Frustrating spins 1/2 and 1 on an 11-site fragment of the triangular lattice

Sites 1, 2, 3, 5, 6, 8, 9, 11 have spin s = 1/2; sites 4, 7, 10 have spin s = 1. H = Σ J Sᵢ·Sⱼ over 17 bonds:
J = 4 on 1–4, 2–7, 3–4, 4–5, 4–9, 5–10, 6–7, 6–10, 7–8, 7–11, 9–10, 10–11
J = −1 on 1–3, 2–8, 5–6
J = x on 5–9, 6–11
As x rises from 0, bound the first point x* at which the ground state's total spin changes.

Bounds are rounded outwards (lower ones down, upper ones up), and the intercepts and slopes of the states' lines are rounded up. Percentages come from the printed bounds.

Write H = A + xB. For x ≤ 0, Lieb–Mattis applies to the sublattices {1,2,3,5,6,8,9,11} and {4,7,10}, of spins 8×1/2 = 4 and 3×1 = 3, so S = 1. Let E be the lowest energy with S = 1, and F that of the other 7 sectors. Certified diagonalization (0.1 s) gives, at x = 0:
S | multiplets | energy ≥ | slope ⟨B⟩ ≤
0 | 145 | −33.853 | 0.500
1 | 352 | −35.245 | 0.500
2 | 381 | −30.797 | 0.500
3 | 273 | −24.308 | 0.500
4 | 137 | −15.703 | 0.500
The 3 sectors left out have energy ≥ −5.011.

Split B into solvable pieces:
  S₅·S₉ ≥ −(1/2)×(1/2 + 1) = −0.75; likewise S₆·S₁₁
So B ≥ −2×0.75 = −1.5. By Weyl, F ≥ −33.853 − 1.5x while E's state at x = 0 gives E ≤ −35.244 + 0.5x, so x* ≥ 1.391/2 ≥ 0.695.

E and F are concave, so they lie above their chords and below their states' lines ⟨A⟩ + x⟨B⟩. The spin holds while one of E's lines is under F's chords, and has changed once one of F's lines is under E's chords. A coarse scan first finds the spin changed at x = 10, so start there.
x = 10: E ≥ −31.511 with line −16.523 − 1.498x, and F ≥ −32.277 (S = 0) with line −27.277 − 0.499x.
  −35.244 + 0.5x minus F's chord is −1.391 at 0 and 2.033 at 10, so x* ≥ 10×1.391/3.424 ≥ 4.06.
  −27.277 − 0.499x minus E's chord is 7.968 at 0 and −0.756 at 10, so x* ≤ 10×7.968/8.724 ≤ 9.14.
x = 7: E ≥ −31.746 with line −35.242 + 0.5x, and F ≥ −30.778 (S = 0) with line −27.278 − 0.499x.
  [0, 7] is safe: at worst, at 7, −31.744 < −30.778.
  −35.244 + 0.5x minus F's chord is −0.966 at 7 and 2.033 at 10, so x* ≥ 7 + 3×0.966/2.999 ≥ 7.96.
  −27.278 − 0.499x minus E's chord is 0.975 at 7 and −0.757 at 10, so x* ≤ 7 + 3×0.975/1.732 ≤ 8.69.
x = 8.5: E ≥ −30.997 with line −35.237 + 0.499x, and F ≥ −31.528 (S = 0) with line −27.277 − 0.499x.
  −35.237 + 0.499x minus F's chord is −0.966 at 7 and 0.5325 at 8.5, so x* ≥ 7 + 1.5×0.966/1.4985 ≥ 7.9669.
  −27.278 − 0.499x minus E's chord is 0.975 at 7 and −0.5225 at 8.5, so x* ≤ 7 + 1.5×0.975/1.4975 ≤ 7.9767.

So 7.9669 ≤ x* ≤ 7.9767. The width is 0.12% of the lower end, and Weyl's bound reached 8.7% of that end. Classical spins start to cant near 8.00. Further diagonalization finds a ground state with S = 0 at x = 8 and 10.